The order of the levels of an attractive power law

In the continuum in three dimensions, H = −∇² + V(r) (ħ = 1, mass ½), with V(r) = −1/r^(3/4). A level's label starts with its number of radial nodes plus one. In what order do the lowest levels come, and how short a proof does each step have?

Bounds are rounded outwards (lower ones down, upper ones up), and each staircase's heights away from the curve that it bounds, sometimes with an extra margin. Gaps between levels come from the printed numbers.

At a fixed energy ε, w = √r times the radial function obeys w″ = Qw in the variable ln r, with Q = (ℓ + ½)² + r²(V − ε). By Sturm's theorem its zeros count the sector's levels below ε, and raising Q can only remove zeros. So a staircase above Q can prove that one level is below ε, and a staircase below Q that the next is above. The table lists consecutive levels from a validated integration, with the running number of states, not counting spin. It then gives the gap to the next level, between the middles of their intervals and relative to the lower one's binding energy, a separating ε, and the fewest steps found for the two staircases, with at most 60 each and round radii.

level | E between | states | gap | ε | steps
1s | −0.3223 and −0.3222 | 1 | 55% | −0.2 | 5 + 3
1p | −0.1457 and −0.1456 | 4 | 8.3% | −0.14 | 24 + 37
2s | −0.1336 and −0.1335 | 5 | 32% | −0.1 | 7 + 4
1d | −0.09065 and −0.09064 | 10 | 5.2% | −0.089 | 34 + 31
2p | −0.08590 and −0.08589 | 13 | 6.1% | – | none found
3s | −0.08065 and −0.08064 | 14 | 20% | −0.069 | 14 + 4
1f | −0.06458 and −0.06457 | 21 | 3.8% | −0.0638 | 39 + 33
2d | −0.06211 and −0.06210 | 26 | 4.3% | −0.061 | 59 + 60
3p | −0.05946 and −0.05945 | 29 | – | – | –

Three of these pairs of staircases are written out below. On a step of height ±k², let a be k times its length in ln r. Then y = w′/w becomes k(y + k tanh a)/(k + y tanh a) for +k², and k(y − k tan a)/(k + y tan a) for −k². A finite first step starts w at y = k, and the last step adds a zero if it's entered with y < −k. A wall is an infinitely high step, which starts w at zero or ends the count. Each row gives the radius where a step ends, its height (proved in interval arithmetic), a, the new y and the zeros so far. The proof itself uses unrounded a and y.

For 1s < −0.2, Q = 0.25 − r^(5/4) + 0.2r², and a staircase above Q must give at least one zero:
r | height | a | y | zeros
1.05 | 0.26 | – | 0.5099 | 0
2.2 | −0.59 | 0.5681 | 0.01374 | 0
6.8 | −1.46 | 1.364 | −5.438 | 0
12.5 | 8 | 1.722 | 3.465 | 1
∞ | wall | – | – | 1

For 1p > −0.2, Q = 2.25 − r^(5/4) + 0.2r², and a staircase below Q must give no zeros:
r | height | a | y | zeros
2.05 | 0.637 | – | 0.7981 | 0
17.5 | −0.255 | 1.083 | −0.03854 | 0
∞ | 27.707 | – | k ≈ 5.264 | 0

For 2s < −0.1, Q = 0.25 − r^(5/4) + 0.1r², and a staircase above Q must give at least two zeros:
r | height | a | y | zeros
0.76 | 0.26 | – | 0.5099 | 0
1.45 | −0.4 | 0.4086 | 0.1750 | 0
2.4 | −1.13 | 0.5357 | −0.4153 | 0
7 | −2.16 | 1.573 | 5.153 | 1
16 | −6.14 | 2.048 | −3.294 | 1
24.5 | 5.77 | 1.023 | 24.97 | 2
∞ | wall | – | – | 2

For 1d > −0.1, Q = 6.25 − r^(5/4) + 0.1r², and a staircase below Q must give no zeros:
r | height | a | y | zeros
4.9 | 1.36 | – | 1.166 | 0
7.4 | −0.48 | 0.2856 | 0.6443 | 0
20.5 | −1.71 | 1.332 | −1.565 | 0
∞ | 4.65 | – | k ≈ 2.156 | 0

For 3s < −0.069, Q = 0.25 − r^(5/4) + 0.069r², and a staircase above Q must give at least three zeros:
r | height | a | y | zeros
0.45 | 0.3 | – | 0.5477 | 0
0.86 | −0.1 | 0.2048 | 0.3545 | 0
1.3 | −0.5 | 0.2922 | 0.1232 | 0
1.8 | −1 | 0.3254 | −0.2056 | 0
2.7 | −1.6 | 0.5129 | −1.010 | 0
6.5 | −2.7 | 1.444 | 3.639 | 1
8.7 | −7.2 | 0.7822 | 0.4143 | 1
11.5 | −9.4 | 0.8555 | −2.695 | 1
26 | −11.8 | 2.802 | −1.161 | 2
29 | −9 | 0.3276 | −2.511 | 2
33 | −3.7 | 0.2485 | −4.484 | 2
39 | 7.8 | 0.4666 | −10.86 | 2
54 | 55.1 | 2.416 | 8.080 | 3
∞ | wall | – | – | 3

For 1f > −0.069, Q = 12.25 − r^(5/4) + 0.069r², and a staircase below Q must give no zeros:
r | height | a | y | zeros
9 | 2.25 | – | 1.500 | 0
12.5 | −0.48 | 0.2276 | 0.8922 | 0
31 | −2.52 | 1.442 | −2.128 | 0
∞ | 5.41 | – | k ≈ 2.326 | 0